When does a Dirac level dive? Critical couplings of the softened and screened field 1/((r + 4)(1 + r)) in two dimensions

In the continuum in two dimensions (ħ = c = 1, unit mass), the radial Dirac equations are G′ + κG/r = (1 + E − V)F and F′ − κF/r = (1 − E + V)G. Here V = −ζf, with f = 1/((r + 4)(1 + r)). For κ = −1/2, 1/2 and −3/2, bound the ζ at which the lowest level reaches the lower continuum, E = −1. Errors are relative to that ζ.

Bounds are rounded outwards (lower ones down, upper ones up). Errors come from the printed numbers.

At E = −1, eliminating F leaves the form ∫[(G′ + κG/r)²/(ζf) + (2 − ζf)G²] dr, which is positive until the level dives. Completing the square with any y(r) gives ζ ≥ inf L, where L = (2 + y′ − 2κy/r)/((1 + y²)f). Setting the form to zero for a trial G, with averages in G², gives ζ ≤ (1 + √(1 + PK))/P, with P = ⟨f⟩ and K = ⟨(G′/G + κ/r)²/f⟩. From a simple start, and with coefficients from convex optimization, each step adds the term that does best and can be rounded and proved in interval arithmetic, with near ties going to the shorter formula. A few of the others, picked by rank, are compared with it, using unrounded and uncertified optima. The tables give L at a few radii, the lower bound's error, and the time to round and prove it. Errors are measured from the middle of a validated node count's interval.

Take κ = −1/2.
1. With y = 0.5, L = (2 + 0.5/r)/(1.25f) ≥ 16, tightest at r ≈ 0.41.
2. Adding 1/(2 + r) removes 95% of the error. That gain would be about as large with ln(1 + r) and 48% with r e^(−5r). With y = 2.34 − 4.583/(2 + r), y′ + y/r = 2.34/r − 9.166/(r(2 + r)²) and L ≥ 20, tightest at r ≈ 0.19 and 0.93.
3. Adding r/(4 + r²) removes 61% of the error. That gain would be 96% as large with r e^(−5r) and 21% with 1/(0.02 + r). With y = 3.8 − 7.566/(2 + r) − 2.28r/(4 + r²), y′ + y/r = 3.8/r − 15.132/(r(2 + r)²) − 18.24/(4 + r²)² and L ≥ 20.125, tightest at r ≈ 0.12 and 0.65.
4. Adding r e^(−5r) removes 60% of the error. That gain would be 81% as large with r/(0.04 + r²) and 15% with 1/(0.05 + r). With y = 3.1 − 6.199/(2 + r) − 1.086r/(4 + r²) + 0.23r e^(−5r), y′ + y/r = 3.1/r − 12.398/(r(2 + r)²) − 8.688/(4 + r²)² + 0.23(2 − 5r)e^(−5r) and L ≥ 20.172, tightest at r ≈ 0.050 and 0.70.
A node count gives 20.2035 < ζ < 20.2036.
step | L(0.05) | L(0.22) | L(0.51) | L(1) | L(2) | error | time
1 | 40.8 | 17.6 | 16.2 | 20.0 | 32.4 | 21% | 20 ms
2 | 21.78 | 20.01 | 20.12 | 20.01 | 21.39 | 1.0% | 0.1 s
3 | 20.479 | 20.192 | 20.149 | 20.225 | 20.260 | 0.39% | 0.3 s
4 | 20.174 | 20.176 | 20.174 | 20.192 | 20.674 | 0.16% | 0.4 s
G = √r e^(−1.5r) has P ≈ 0.141662 and K = ⟨1.5²/f⟩ = 18, so ζ ≤ 20.36 (0.77%).

Take κ = 1/2.
1. With y = −0.5, L = (2 + 0.5/r)/(1.25f) ≥ 16, tightest at r ≈ 0.41.
2. Adding 1/√r removes 93% of the error. That gain would be 95% as large with 1/(0.2 + r). With y = 1.3 − 1.25/√r, y′ − y/r = −1.3/r + 1.875/r^(3/2) and L ≥ 25.6, tightest at r ≈ 0.21 and 0.88.
3. Adding r/(1 + r²) removes 62% of the error. That gain would be 99.6% as large with r e^(−r). With y = 2 − 1.514/√r − 0.76r/(1 + r²), y′ − y/r = −2/r + 2.271/r^(3/2) + 1.52r²/(1 + r²)² and L ≥ 26.08, tightest at r ≈ 0.14 and 0.69.
A node count gives 26.3779 < ζ < 26.3780.
step | L(0.06) | L(0.26) | L(0.59) | L(1.1) | L(2) | error | time
1 | 35.6 | 16.8 | 16.6 | 21.0 | 32.4 | 39% | 10 ms
2 | 30.03 | 25.72 | 25.93 | 25.87 | 30.88 | 2.9% | 0.1 s
3 | 28.11 | 26.53 | 26.14 | 26.23 | 26.47 | 1.1% | 0.2 s
G = r^(3/2) e^(−2.2r) has P ≈ 0.115383 and K = ⟨(2/r − 2.2)²/f⟩ = 2077/75 ≈ 27.6933, so ζ ≤ 26.419 (0.16%).

Take κ = −3/2.
1. With y = 0.6, L = (2 + 1.8/r)/(1.36f) ≥ 26.8, tightest at r ≈ 0.70.
2. Adding e^(−0.5r) removes 96% of the error. That gain would be 99% as large with ln(1 + 0.5r). With y = 1.8 − 1.706e^(−0.5r), y′ + 3y/r = 5.4/r + 0.853(r − 6)e^(−0.5r)/r and L ≥ 30.31, tightest at r ≈ 0.43 and 1.3.
3. Adding r/√(4 + r²) removes 84% of the error. That gain would be 60% as large with r/(0.25 + r²). With y = 4.3 − 4.259e^(−0.5r) − 2.123r/√(4 + r²), y′ + 3y/r = 12.9/r + 2.1295(r − 6)e^(−0.5r)/r − 2.123(16 + 3r²)/(4 + r²)^(3/2) and L ≥ 30.424, tightest at r ≈ 0.93 and 1.9.
A node count gives 30.4459 < ζ < 30.4460.
step | L(0.2) | L(0.44) | L(0.78) | L(1.3) | L(2) | error | time
1 | 40.8 | 28.6 | 26.9 | 30.3 | 38.4 | 12% | 20 ms
2 | 31.29 | 30.32 | 30.39 | 30.32 | 30.87 | 0.45% | 0.1 s
3 | 30.600 | 30.437 | 30.429 | 30.436 | 30.427 | 0.072% | 0.2 s
G = r^(3/2) e^(−2.2r) has P ≈ 0.115383 and K = ⟨2.2²/f⟩ = 46.36, so ζ ≤ 30.505 (0.19%).

The local and trial bounds alone prove that κ = −1/2 dives before κ = 1/2, and prove that κ = 1/2 dives before κ = −3/2.